Building the Kantorovich potential of three electrons on 7 sites of a triangular lattice

A finite lattice model has three electrons, at most one per site. Along two unit vectors at 60°, the sites are A (2,0), B (0,1), C (1,1), D (2,1), E (0,2), F (1,2), G (0,3):

     A
  B C D
   E F
    G

The Coulomb pair energy 120/r is rounded to w = 120, 69, 60, 45 at squared distances r² = 1, 3, 4, 7. The mean occupations are ρ = A 0.2, B 0.1, C 0.3, D 0.9, E 0.3, F 0.4, G 0.8. A plan is a mixture of configurations (lists of occupied sites) with these means, and V is the least mean repulsion of any plan. No quantum state with these occupations has less.

The pair energies are
   B   C   D   E   F   G
A 69 120 120  60  69  45
B    120  60 120  69  60
C        120 120 120  69
D             69 120  60
E                120 120
F                    120

Given any potential u on the sites, call a configuration's repulsion minus its sum of u its net energy. If c is the lowest of the 35 net energies, averaging gives V ≥ c + Σ u_i ρ_i. Start from the Hartree potential Σ_{j≠i} w_ij ρ_j, rounded: u = A 233, B 215, C 283, D 183, E 266, F 297, G 174. The lowest is AEF, with c = 249 − 233 − 266 − 297 = −547, so V ≥ −547 + 655.5 = 108.5.

If every lowest configuration has at most k electrons in a set S, but ρ(S) > k, raising u on S by δ gains δ(ρ(S) − k), until a fuller configuration ties. Each step scans many sets for an S with a large gain. It lists the configurations that are lowest, then one that ties with them soonest and its present net energy.
1. S = DG has ρ = 1.7 but gets none from AEF. AFG has 1 there, at 234 − 233 − 297 − 174 = −470, so δ = 77. Now u = (233, 215, 283, 260, 266, 297, 251), c = −547, V ≥ 239.4.
2. S = DEFG has ρ = 2.4 but gets 2 from AEF, AFG. DEG has 3 there, at 249 − 260 − 266 − 251 = −528, so δ = 19. Now u = (233, 215, 283, 279, 285, 316, 270), c = −585, V ≥ 247.
3. S = DF has ρ = 1.3 but gets 1 from AEF, AFG, DEG. DEF has 2 there, at 309 − 279 − 285 − 316 = −571, so δ = 14. Now u = (233, 215, 283, 293, 285, 330, 270), c = −599, V ≥ 251.2.
4. S = AD has ρ = 1.1 but gets 1 from AEF, AFG, DEF, DEG. ADG has 2 there, at 225 − 233 − 293 − 270 = −571, so δ = 28. Now u = (261, 215, 283, 321, 285, 330, 270), c = −627, V ≥ 254.
5. S = CDFG has ρ = 2.4 but gets at most 2 from ADG, AEF, AFG, DEF, DEG. CDG has 3 there, at 249 − 283 − 321 − 270 = −625, so δ = 2. Now u = (261, 215, 285, 323, 285, 332, 272), c = −631, V ≥ 254.8.
6. S = DFG has ρ = 2.1 but gets 2 from ADG, AFG, CDG, DEF, DEG. DFG has 3 there, at 300 − 323 − 332 − 272 = −627, so δ = 4. Now u = (261, 215, 285, 327, 285, 336, 276), c = −639, V ≥ 255.2.
7. S = B has ρ = 0.1 but gets none from ADG, AFG, CDG, DEF, DEG, DFG. BDG has 1 there, at 180 − 215 − 327 − 276 = −638, so δ = 1. Now u = (261, 216, 285, 327, 285, 336, 276), c = −639, V ≥ 255.3.

The lowest configurations can now be mixed into ρ, and such a plan attains the bound:
probability | configuration | repulsion | sum of u
0.3 | CDG | 120 + 69 + 60 = 249 | 888
0.2 | DEF | 69 + 120 + 120 = 309 | 948
0.1 | ADG | 120 + 45 + 60 = 225 | 864
0.1 | AFG | 69 + 45 + 120 = 234 | 873
0.1 | BDG | 60 + 60 + 60 = 180 | 819
0.1 | DEG | 69 + 60 + 120 = 249 | 888
0.1 | DFG | 120 + 60 + 120 = 300 | 939
Hence V = 0.3·249 + 0.2·309 + 0.1·225 + 0.1·234 + 0.1·180 + 0.1·249 + 0.1·300 = 255.3, which is 72.15 below the mean field, Σ_{i<j} w_ij ρ_i ρ_j = 327.45. Relative to that 72.15, the gap was 203% initially, 12% after step 2, 1.8% after step 4 and 0.14% after step 6.

A state with this density exceeds V by its mean net energy above c. The next configurations are AEF (6 above), BDF (9 above), ADE (15 above), ADF (24 above), ABF (33 above) and AEG (42 above). So any state with this density, quantum or classical, whose repulsion is at most 255.9 has at least 90% of its probability on the seven lowest ones.